Weighted cluster bounds for the spinless t–V model on the chain at n = 1/2

Spinless fermions move on an infinite one-dimensional lattice. The bonds are j–(j+1). Each site has two bonds.

  H = Σ_bonds [−t T_ij + V q_i q_j],

with T_ij = c†_i c_j + h.c. and q_i = n_i − ½. Here t = 1 and V = −0.5. There are n = 1/2 fermions per site, and e is the ground-state energy per site. How well do clusters of 2 to 14 sites bound e from below?

Bounds are rounded outwards (lower ones down, upper ones up). Unless stated otherwise, gaps and percentages come from the printed numbers.

Single bonds. First write H as a sum of two-site operators h.
  1 per cell: h = −T_12 − 0.5 q_1 q_2. With N = 0 to 2 fermions the lowest levels are −0.125, −0.875 and −0.125.
The minima add, so e ≥ −0.875.

Upper bounds come from trial states. Uncorrelated sites, filled at random, have energy 0. A Hartree–Fock state with about equal densities on all sites gives e ≤ −0.58595. Matrix-product states of bond dimension 16 and 40 give e ≤ −0.58916 and −0.58923. A gap is the distance from a lower bound to −0.58923, relative to the energy 0.58923 gained over the uncorrelated sites.

Anderson's clusters. Averaging a ground state over the lattice's symmetries keeps its energy and gives equivalent terms equal means. So if a cluster operator h has the same total coefficient, for each type of term, as one cell of H, then e = ⟨h⟩, which is at least the lowest level λ of h over all sectors of particle number. Particle–hole symmetry makes a chemical potential unnecessary. A cluster's means refer to the lowest state of h, or to a mixture if there are several. The table gives the lower bound on e when each total is shared equally, and when the shares are optimized.
row | sites | bonds | largest sector | equal weights | optimized | gap | seconds
(a) | 0 1 2 | 2 | 3 | −0.64737 | −0.64737 | 9.9% | <0.1
(b) | 0 1 2 3 | 3 | 6 | −0.67295 | −0.64737 | 9.9% | <0.1
(c) | 0 1 2 3 4 | 4 | 10 | −0.62617 | −0.61419 | 4.2% | <0.1
(d) | 0 1 2 3 4 5 | 5 | 20 | −0.63673 | −0.61418 | 4.2% | <0.1
(e) | 0 1 2 3 4 5 6 | 6 | 35 | −0.61634 | −0.60311 | 2.4% | <0.1
(f) | 0 1 2 3 4 5 6 7 | 7 | 70 | −0.62211 | −0.60310 | 2.4% | 0.1
(g) | 0 1 2 3 4 5 6 7 8 | 8 | 126 | −0.61066 | −0.59807 | 1.5% | 0.2
(h) | 0 1 2 3 4 5 6 7 8 9 | 9 | 252 | −0.61429 | −0.59806 | 1.5% | 0.3
(i) | 0 1 2 3 4 5 6 7 8 9 10 11 | 11 | 924 | −0.60945 | −0.59535 | 1.0% | 0.6
(j) | 0 1 2 3 4 5 6 7 8 9 10 11 12 13 | 13 | 3432 | −0.60616 | −0.59372 | 0.76% | 4
With equal weights (b), (d), (f) and (h) each lose to some smaller cluster. Optimized, (e) with 7 sites beats every equal-weight row.

Number the sites as listed, from 1. Row (b) has bonds 12 23 34. Its optimized weights round to
  h = −0.55(T_12 + T_34)/2 − 0.45 T_23 − 0.38(q_1 q_2 + q_3 q_4)/2 − 0.12 q_2 q_3.
With 0, 1, 2, … fermions the lowest levels are about −0.13, −0.56, −0.647, −0.56, −0.13. The proved minimum gives e ≥ −0.64737.

Row (c) has bonds 12 23 34 45. Its optimized weights round to
  h = −0.34(T_12 + T_45)/2 − 0.66(T_23 + T_34)/2 − 0.19(q_1 q_2 + q_4 q_5)/2 − 0.31(q_2 q_3 + q_3 q_4)/2.
The levels are about −0.13, −0.49, −0.614, −0.614, −0.49, −0.13. The proved minimum gives e ≥ −0.61419.

Row (g) has bonds 12 23 34 45 56 67 78 89. In its certificate, h is the sum over rows of the coefficient times the average of the operators.
operators | equal share | mean at equal shares (uncertified) | optimized coefficient, rounded
T_ij, total −1:
  T_12, T_89 | 1/4 | 0.80 | −0.08
  T_23, T_78 | 1/4 | 0.56 | −0.2
  T_34, T_67 | 1/4 | 0.67 | −0.32
  T_45, T_56 | 1/4 | 0.62 | −0.4
q_i q_j, total −0.5:
  q_1 q_2, q_8 q_9 | 1/4 | −0.16 | −0.05
  q_2 q_3, q_7 q_8 | 1/4 | −0.06 | −0.1
  q_3 q_4, q_6 q_7 | 1/4 | −0.10 | −0.16
  q_4 q_5, q_5 q_6 | 1/4 | −0.08 | −0.19
The levels are about −0.13, −0.37, −0.51, −0.574, −0.598, −0.598, −0.574, −0.51, −0.37, −0.13. The proved minimum gives e ≥ −0.59808. A separate certificate, not shown, has less rounded coefficients, and its own minimum over all particle numbers gives −0.59807. Equal weights let ⟨T_12⟩ exceed ⟨T_23⟩ by 0.24, and the optimum brings both to about 0.64.

Reweighting (g) gains 0.01259, or 59% of its gap at equal weights. By the unrounded bounds of separate runs, reweighting only T_ij gives 97% of that gain and only q_i q_j gives 67%.

The gap 0.00884 of (g) splits among the terms of H by the difference of their uncertified means:
term | coefficient per site | mean in the bound | in the best trial state | part of the gap
T_ij | −1 | 0.6439 | 0.6332 | 0.0107
q_i q_j | −0.5 | −0.0917 | −0.0879 | −0.0019

Result: −0.59372 ≤ e ≤ −0.58923, a gap of 0.76%. The lower bound comes from row (j), by a separate certificate that is not shown.